Effective mass along ∇x from the ground state's density, in a hexagonal lattice with plane group p31m

In the infinite continuum, H = −∇² + (∇²√ρ)/√ρ has ground state √ρ, where

ρ = 1 − 0.1 C₁ + 0.1 C₂ − 0.15 C₃ − 0.08 C₄
C₁ = cos x + cos y + cos(x − y)
C₂ = cos(2x − y) + cos(x − 2y) + cos(x + y)
C₃ = sin(2x − y) − sin(x − 2y) − sin(x + y)
C₄ = sin(3x − 2y) + sin(3x − y) − sin(2x − 3y) − sin(2x + y) − sin(x − 3y) − sin(x + 2y)

The coordinates are the phases of the reciprocal basis vectors, in which ∇² = ∂x² + ∂x∂y + ∂y². For small k along ∇x the lowest band is φ|k|². Bound φ = m/m*, which is also a mean-field condensate's superfluid fraction at this density.

Bounds are rounded outwards (lower ones down, upper ones up). Percentages come from the printed numbers.

For periodic u, the state √ρ exp(iκ(x + u)) has energy κ²J, where J = ⟨ρ|∇(x + u)|²⟩ is a mean over the cell. The best u is exact to order κ², so φ = min J. Subdividing the cell proves 0.17 ≤ ρ ≤ 1.46, so φ ≥ 0.17. By Cauchy–Schwarz, any conserved current also gives a lower bound. A uniform one gives φ ≥ 1/⟨1/ρ⟩ ≥ 0.85. At fixed x, ρ averages to 1 − 0.1 cos x, so the best u(x) gives the harmonic mean of that, φ ≤ 0.995.

Any u has a residual r = ∇·ρ∇(x + u), and correcting it would lower J by exactly ⟨r (−∇·ρ∇)⁻¹ r⟩. Replacing ρ there by its extremes puts the minimum between J − R/0.17 and J − R/1.46, where R = ⟨r (−∇²)⁻¹ r⟩. These 37 waves are needed, with −∇²f = tf:

wave | t | mean square
f₁ = sin x | 1 | 1/2
f₂ = sin y + sin(x − y) | 1 | 1
f₃ = cos(2x − y) − cos(x + y) | 3 | 1
f₄ = sin(2x − y) + sin(x + y) | 3 | 1
f₅ = cos(3x − y) − cos(2x + y) | 7 | 1
f₆ = cos(3x − 2y) − cos(x + 2y) | 7 | 1
f₇ = cos(2x − 3y) − cos(x − 3y) | 7 | 1
f₈ = cos y − cos(x − y) | 1 | 1
f₉ = sin 2x | 4 | 1/2
f₁₀ = cos 2y − cos(2x − 2y) | 4 | 1
f₁₁ = sin 2y + sin(2x − 2y) | 4 | 1
f₁₂ = sin(3x − y) + sin(2x + y) | 7 | 1
f₁₃ = sin(3x − 2y) + sin(x + 2y) | 7 | 1
f₁₄ = sin(2x − 3y) − sin(x − 3y) | 7 | 1
f₁₅ = sin 3x | 9 | 1/2
f₁₆ = cos 3y − cos(3x − 3y) | 9 | 1
f₁₇ = sin 3y + sin(3x − 3y) | 9 | 1
f₁₈ = cos(4x − 2y) − cos(2x + 2y) | 12 | 1
f₁₉ = sin(4x − 2y) + sin(2x + 2y) | 12 | 1
f₂₀ = cos(4x − y) − cos(3x + y) | 13 | 1
f₂₁ = sin(4x − y) + sin(3x + y) | 13 | 1
f₂₂ = cos(4x − 3y) − cos(x + 3y) | 13 | 1
f₂₃ = sin(4x − 3y) + sin(x + 3y) | 13 | 1
f₂₄ = cos(3x − 4y) − cos(x − 4y) | 13 | 1
f₂₅ = sin(3x − 4y) − sin(x − 4y) | 13 | 1
f₂₆ = sin 4x | 16 | 1/2
f₂₇ = cos 4y − cos(4x − 4y) | 16 | 1
f₂₈ = sin 4y + sin(4x − 4y) | 16 | 1
f₂₉ = cos(5x − 2y) − cos(3x + 2y) | 19 | 1
f₃₀ = sin(5x − 2y) + sin(3x + 2y) | 19 | 1
f₃₁ = cos(5x − 3y) − cos(2x + 3y) | 19 | 1
f₃₂ = sin(5x − 3y) + sin(2x + 3y) | 19 | 1
f₃₃ = sin(5x − y) + sin(4x + y) | 21 | 1
f₃₄ = sin(5x − 4y) + sin(x + 4y) | 21 | 1
f₃₅ = sin 5x | 25 | 1/2
f₃₆ = sin(6x − 3y) + sin(3x + 3y) | 27 | 1
f₃₇ = sin(6x − 2y) + sin(4x + 2y) | 28 | 1

∇x·∇C₁ = −f₁ − 0.5 f₂, ∇x·∇C₂ = −1.5 f₄, ∇x·∇C₃ = 1.5 f₃ and ∇x·∇C₄ = 2.5 f₅ + 2 f₆ − 0.5 f₇. So u = 0 has r = 0.1 f₁ + 0.05 f₂ − 0.225 f₃ − 0.15 f₄ − 0.2 f₅ − 0.16 f₆ + 0.04 f₇ and R = 0.1²×(1/2)/1 + 0.05²×1/1 + 0.225²×1/3 + 0.15²×1/3 + 0.2²×1/7 + 0.16²×1/7 + 0.04²×1/7 ≈ 0.04148, giving 0.756 ≤ φ ≤ 0.972, which gains nothing from below. Next vary u in f₁, f₃, f₄ and f₅.

−∇·(C₁∇f₁) = (1/4) f₂ + (3/4) f₄ + f₉
−∇·(C₂∇f₁) = (1/4) f₂ + (1/2) f₁₁ + (5/4) f₁₂
−∇·(C₃∇f₁) = −(5/4) f₅ + (1/4) f₈ − (1/2) f₁₀
−∇·(C₄∇f₁) = −(3/4) f₃ + (1/4) f₇ + (1/2) f₁₀ − (3/4) f₁₆ − (3/2) f₁₈ − (7/4) f₂₀
−∇·(C₁∇f₃) = (9/4) f₅ + (9/4) f₆ − (3/4) f₈ − (3/2) f₁₀
−∇·(C₂∇f₃) = −(3/4) f₃ − (9/4) f₁₆ + 3 f₁₈
−∇·(C₃∇f₃) = (3/4) f₄ − (9/2) f₁₅ − (9/4) f₁₇ + 3 f₁₉
−∇·(C₄∇f₃) = −(3/2) f₁ − (3/4) f₂ + (3/4) f₁₃ − (3/4) f₁₄ − (9/4) f₂₁ − (9/4) f₂₅ − 6 f₂₆ − 3 f₂₈ + (15/4) f₃₀ + (15/4) f₃₂
−∇·(C₁∇f₄) = (3/2) f₁ + (3/4) f₂ + 3 f₉ + (3/2) f₁₁ + (9/4) f₁₂ + (9/4) f₁₃
−∇·(C₂∇f₄) = (3/4) f₄ + (9/2) f₁₅ + (9/4) f₁₇ + 3 f₁₉
−∇·(C₃∇f₄) = (3/4) f₃ − (9/4) f₁₆ − 3 f₁₈
−∇·(C₄∇f₄) = (3/4) f₆ + (3/4) f₇ + (3/4) f₈ − (9/4) f₂₀ + (9/4) f₂₄ − 3 f₂₇ − (15/4) f₂₉ − (15/4) f₃₁
−∇·(C₁∇f₅) = (9/4) f₃ + (13/4) f₆ + (9/2) f₁₈ + (19/4) f₂₀
−∇·(C₂∇f₅) = −(11/4) f₅ − 2 f₁₀ + (17/4) f₂₂ + (23/4) f₂₉
−∇·(C₃∇f₅) = −(5/2) f₁ + 2 f₁₁ + (11/4) f₁₂ − (17/4) f₂₃ − 10 f₂₆ + (23/4) f₃₀
−∇·(C₄∇f₅) = −(1/4) f₂ + (7/4) f₁₃ + (7/4) f₁₄ + 3 f₁₉ − 4 f₂₈ − (21/4) f₃₃ − (21/4) f₃₄ − (25/2) f₃₅ + (27/4) f₃₆ + 7 f₃₇

With coefficients c₁, c₃, c₄ and c₅, J = 1 − 0.1 c₁ + 0.45 c₃ + 0.3 c₄ + 0.4 c₅ + 0.5 c₁² + 0.12 c₁c₃ − 0.15 c₁c₄ + 0.375 c₁c₅ + 2.925 c₃² − 0.225 c₃c₄ − 0.45 c₃c₅ + 3.075 c₄² + 6.725 c₅². Near its minimum, u = 0.12 f₁ − 0.08 f₃ − 0.05 f₄ − 0.04 f₅ has J ≈ 0.96098 and
r = −0.0029 f₁ + 0.05185 f₂ − 0.012825 f₃ + 0.00375 f₄ + 0.0285 f₅ − 0.194 f₆ + 0.0394 f₇ + 0.0075 f₈ − 0.003 f₉ − 0.0002 f₁₀ − 0.0255 f₁₁ − 0.04275 f₁₂ − 0.02165 f₁₃ − 0.0008 f₁₄ + 0.0765 f₁₅ − 0.008325 f₁₆ + 0.03825 f₁₇ + 0.0141 f₁₈ − 0.0306 f₁₉ − 0.0268 f₂₀ + 0.0144 f₂₁ + 0.017 f₂₂ + 0.0255 f₂₃ − 0.009 f₂₄ + 0.0144 f₂₅ + 0.0984 f₂₆ + 0.012 f₂₇ + 0.032 f₂₈ + 0.038 f₂₉ − 0.0585 f₃₀ + 0.015 f₃₁ − 0.024 f₃₂ + 0.0168 f₃₃ + 0.0168 f₃₄ + 0.04 f₃₅ − 0.0216 f₃₆ − 0.0224 f₃₇.
Then R ≈ 0.01054 (its largest parts being 51% from f₆, 26% from f₂ and 3.1% from f₁₅), so 0.898 ≤ φ ≤ 0.954. The best u has the symmetry of ∇x·∇ρ, and all such waves up to a cutoff give:

symmetrized waves in u | J ≤ | φ ≥ | φ ≤ | width/(1 − φ) | time
14 with t ≤ 7 | 0.952 | 0.937 | 0.950 | 25% | 3 ms
34 with t ≤ 19 | 0.9483 | 0.9452 | 0.9480 | 5.3% | 1 ms
78 with t ≤ 43 | 0.94756 | 0.94717 | 0.94752 | 0.67% | 6 ms
175 with t ≤ 97 | 0.947449 | 0.947429 | 0.947447 | 0.034% | 19 ms
376 with t ≤ 211 | 0.94744220 | 0.94744192 | 0.94744217 | 0.00048% | 20 ms

So 1.05547339 ≤ m*/m ≤ 1.05547367. Second order in ρ − 1 gives 1 − 0.04148, which is provably too high, by about 21% of 1 − φ.

Changing the modulation gives:

ρ | second order | certified φ
1 − 0.05 C₁ + 0.05 C₂ − 0.075 C₃ − 0.04 C₄ | 0.9896 | [0.9887, 0.9888]
1 + 0.05 C₁ − 0.05 C₂ + 0.075 C₃ + 0.04 C₄ | 0.9896 | [0.9901, 0.9902]
1 + 0.1 C₂ − 0.15 C₃ − 0.08 C₄ | 0.9660 | [0.9615, 0.9616]
1 − 0.1 C₁ − 0.15 C₃ − 0.08 C₄ | 0.9660 | [0.9563, 0.9564]
1 − 0.1 C₁ + 0.1 C₂ − 0.08 C₄ | 0.9754 | [0.9748, 0.9749]
1 − 0.1 C₁ + 0.1 C₂ − 0.15 C₃ | 0.9681 | [0.9666, 0.9667]